Moment bounds for a dimer of corner-sharing t₂g ions with nine electrons

The cluster has six orbitals and nine electrons, with model parameters in eV:
- ions A and B: orbitals xz, yz and xy at ε = 0; U = 2.5, J = 0.5
Each atom has Σ εᵢnᵢ + U Σ nᵢ↑nᵢ↓, plus Kanamori's (U − 5J/2)nᵢnⱼ − 2J Sᵢ·Sⱼ + J(c†ᵢ↑c†ᵢ↓cⱼ↓cⱼ↑ + h.c.) for each pair of its orbitals. The hopping −t Σσ (c†ᵢσ cⱼσ + h.c.) has t = 0.1 for A(xz)–B(xz) and A(yz)–B(yz).

E(S) is this finite model's lowest energy with total spin S, measured from 23.5 eV, the rounded minimum without hopping. Do high-degree operators on single atoms or bilinears between atoms give the better lower bound?

Bounds are rounded outwards (lower ones down, upper ones up, after a tiny safety margin that can shift even round values). Gaps and percentages come from the printed numbers, and those marked ≤ are rounded up.

Writing n(s) for n electrons with spin s, the interacting atoms have these lowest energies at and near their fillings:
- A and B: 3(1/2) at 4.5; 3(3/2) at 3; 4(0) at 9.5; 4(1) at 8.5; 5(1/2) at 15; 6(0) at 22.5

Without hopping, a lowest state has 4(1) on A and 5(1/2) on B, at 8.5 + 15. With it, numerical eigenvectors give E(1/2) ≤ −0.07894 and E(3/2) ≤ −0.14615. For certified lower bounds we minimize ⟨H⟩ over symmetric moments that make ⟨X†Y⟩ positive semidefinite for X and Y in one list for the whole cluster, in a state annihilated by Σnᵢ − 9, by the total Sᶻ − S and S⁺, and by operators that lead to an impossible sector. The list always has 1, c, c† and the bilinears within each atom.

One route adds the bilinears between atoms, which gives the D, Q and G conditions. The other makes each interacting atom's density matrix positive, and adds the spin-½ parts of its cubic operators c†cc and quintic ones c†c†ccc, with adjoints, in which just one orbital, a hopping one, appears an odd number of times. For example, with A's orbitals numbered in order, the commutator of c₁↑ with that atom's energy is 2.5n₁↓c₁↑ + n₂↑c₁↑ + 1.5n₂↓c₁↑ − 0.5S⁻₂c₁↓ + 0.5c†₁↓c₂↓c₂↑ + n₃↑c₁↑ + 1.5n₃↓c₁↑ − 0.5S⁻₃c₁↓ + 0.5c†₁↓c₃↓c₃↑. Spin dressing adds Sᶻc↑ + S⁻c↓, with an ion's spin and another atom's hopping electron.

constraints | moments for each S | seconds | E(1/2) ≥ | E(3/2) ≥ | gap/|E(3/2)|
atomic density matrices | 90, 90 | 0.2 | −0.301 | −0.2001 | 37%
those + cubic | 160, 160 | 0.4 | −0.217 | −0.1657 | 13%
those + cubic + quintic | 844, 844 | 8.9 | −0.184 | −0.14619 | ≤0.03%
DQG | 70, 70 | 0.2 | −0.280 | −0.289 | 98%
DQG + atomic density matrices | 108, 108 | 0.4 | −0.0859 | −0.1657 | 13%
both routes | 848, 848 | 15 | −0.0835 | −0.14616 | ≤0.01%
both + spin dressing | 928, 928 | 14 | −0.0835 | −0.14616 | ≤0.01%

For the quartet, which hopping takes down to −0.146 eV, the atomic route ends within 0.04 meV, while DQG leaves 142.85 meV. The trial states put the doublet 67.21 meV above the quartet, and the table proves at least 62.65 meV. These are some uncertified optimal moments for S = 3/2, each rounded on its own, where a hop is Σσ (c†c + h.c.).

mean of | first row | with cubic | DQG | last row | trial state, symmetrized
electrons in A(xz) | 1.500 | 1.500 | 1.500 | 1.500 | 1.500
electrons in A(xy) | 1.500 | 1.500 | 1.500 | 1.500 | 1.500
spin squared on A | 1.375 | 1.375 | 1.321 | 1.376 | 1.376
hop A(xz)–B(xz) | 1.000 | 0.828 | 0.363 | 0.753 | 0.753
spin product of A and B | 0.500 | 0.500 | 0.554 | 0.499 | 0.499

Scaling every hopping changes the comparison as follows.

S | factor | E(S) ≤ | with cubic | gap | DQG | gap
1/2 | 0.25 | −0.0181 | −0.0542 | 199% | −0.252 | 1292%
1/2 | 0.5 | −0.0374 | −0.1085 | 190% | −0.258 | 590%
1/2 | 2 | −0.1935 | −0.434 | 124% | −0.364 | 88%
1/2 | 4 | −0.5416 | −0.872 | 61% | −0.662 | 22%
3/2 | 0.25 | −0.0356 | −0.0415 | 17% | −0.253 | 611%
3/2 | 0.5 | −0.0719 | −0.0829 | 15% | −0.260 | 262%
3/2 | 2 | −0.3007 | −0.3314 | 10% | −0.3857 | 28%
3/2 | 4 | −0.6297 | −0.6628 | 5.3% | −0.6671 | 5.9%